A particle in a wavy disc with the harmonics 1, 3 and 4

A hard wall follows (1.5ρ cos t, ρ sin t), with ρ = 1 + 0.15 cos t + 0.05 cos 3t − 0.1 cos 4t. Bound the lowest eigenvalue λ of the continuum −∇² inside.

Bounds, including those on the sums u and v, are rounded outwards (lower ones down, upper ones up). Percentages come from the printed bounds.

The area is 1.52625π, so Faber–Krahn gives λ ≥ 3.789. In polar coordinates, these two sums solve −∇²ψ = k²ψ exactly, for k = 2.02 and 2.14:

u = J₀(2.02r) + 0.28 J₁(2.02r) cos θ + 0.82 J₂(2.02r) cos 2θ + 0.42 J₃(2.02r) cos 3θ − 1.3 J₄(2.02r) cos 4θ
v = J₀(2.14r) + 0.4 J₁(2.14r) cos θ + 0.71 J₂(2.14r) cos 2θ + 0.6 J₃(2.14r) cos 3θ − 1.1 J₄(2.14r) cos 4θ

Along the part of the wall that symmetry doesn't repeat, with each term rounded to three decimals and left out if that gives zero:

t | r, θ | u on the wall | v on the wall
0° | 1.650, 0.0° | −0.351 + 0.058 + 0.390 + 0.153 − 0.233 = 0.017 | −0.384 + 0.050 + 0.323 + 0.234 − 0.230 = −0.007
15° | 1.664, 10.1° | −0.357 + 0.054 + 0.364 + 0.133 − 0.181 = 0.013 | −0.388 + 0.044 + 0.300 + 0.204 − 0.179 = −0.019
30° | 1.642, 21.1° | −0.348 + 0.056 + 0.290 + 0.069 − 0.023 = 0.044 | −0.382 + 0.049 + 0.241 + 0.105 − 0.023 = −0.010
45° | 1.492, 33.7° | −0.265 + 0.078 + 0.153 − 0.025 + 0.123 = 0.064 | −0.319 + 0.088 + 0.132 − 0.039 + 0.123 = −0.015
60° | 1.232, 49.1° | −0.042 + 0.092 − 0.052 − 0.076 + 0.091 = 0.013 | −0.113 + 0.121 − 0.047 − 0.122 + 0.093 = −0.068
75° | 0.993, 68.1° | 0.221 + 0.060 − 0.210 − 0.050 − 0.002 = 0.019 | 0.153 + 0.084 − 0.195 − 0.082 − 0.002 = −0.042
90° | 0.900, 90.0° | 0.330 − 0.255 − 0.031 = 0.044 | 0.267 − 0.239 − 0.033 = −0.005
105° | 0.985, 111.9° | 0.229 − 0.060 − 0.208 + 0.049 − 0.002 = 0.008 | 0.162 − 0.085 − 0.193 + 0.080 − 0.002 = −0.038
120° | 1.174, 130.9° | 0.017 − 0.096 − 0.050 + 0.068 + 0.077 = 0.016 | −0.055 − 0.129 − 0.045 + 0.111 + 0.079 = −0.039
135° | 1.312, 146.3° | −0.120 − 0.106 + 0.147 + 0.020 + 0.082 = 0.023 | −0.188 − 0.135 + 0.131 + 0.032 + 0.083 = −0.077
150° | 1.281, 158.9° | −0.091 − 0.124 + 0.278 − 0.044 − 0.011 = 0.008 | −0.160 − 0.160 + 0.249 − 0.071 − 0.011 = −0.153
165° | 1.133, 169.9° | 0.062 − 0.149 + 0.317 − 0.064 − 0.054 = 0.112 | −0.010 − 0.203 + 0.290 − 0.105 − 0.056 = −0.084
180° | 1.050, 180.0° | 0.155 − 0.158 + 0.311 − 0.062 − 0.054 = 0.192 | 0.084 − 0.220 + 0.287 − 0.102 − 0.056 = −0.007

A fine grid with a bound on the second derivative proves u ≥ 0.0025 and v ≤ −0.0038 on the whole wall. As v(0) = 1, a nodal domain of v lies inside, so λ ≤ 2.14² = 4.5796. If u were negative somewhere inside, that nodal domain would have the level 2.02², and so by Faber–Krahn an area of at least 1.417π. For r ≤ 0.35, |Jₘ(x)| ≤ (x/2)ᵐ/m! gives u ≥ J₀(0.707) − 0.155 > 0. The remaining area 1.40375π is too small. So u is positive, and by Barta λ ≥ 2.02² = 4.0804. Linear programs for the coefficients, which must leave a margin for the gaps in the grid, give:

highest order | lower | upper | gap/upper | time
0 | 2.08 | 7.15 | 71% | 0.2 s
1 | 2.58 | 7.15 | 64% | 0.4 s
2 | 3.61 | 5.05 | 29% | 0.4 s
4 | 4.10 | 4.55 | 9.9% | 0.6 s
7 | 4.15 | 4.46 | 7.0% | 0.9 s
11 | 4.25 | 4.38 | 3.0% | 1.2 s
17 | 4.285 | 4.351 | 1.5% | 1.8 s

The best lower bound, 4.285, beats Faber–Krahn by 13%.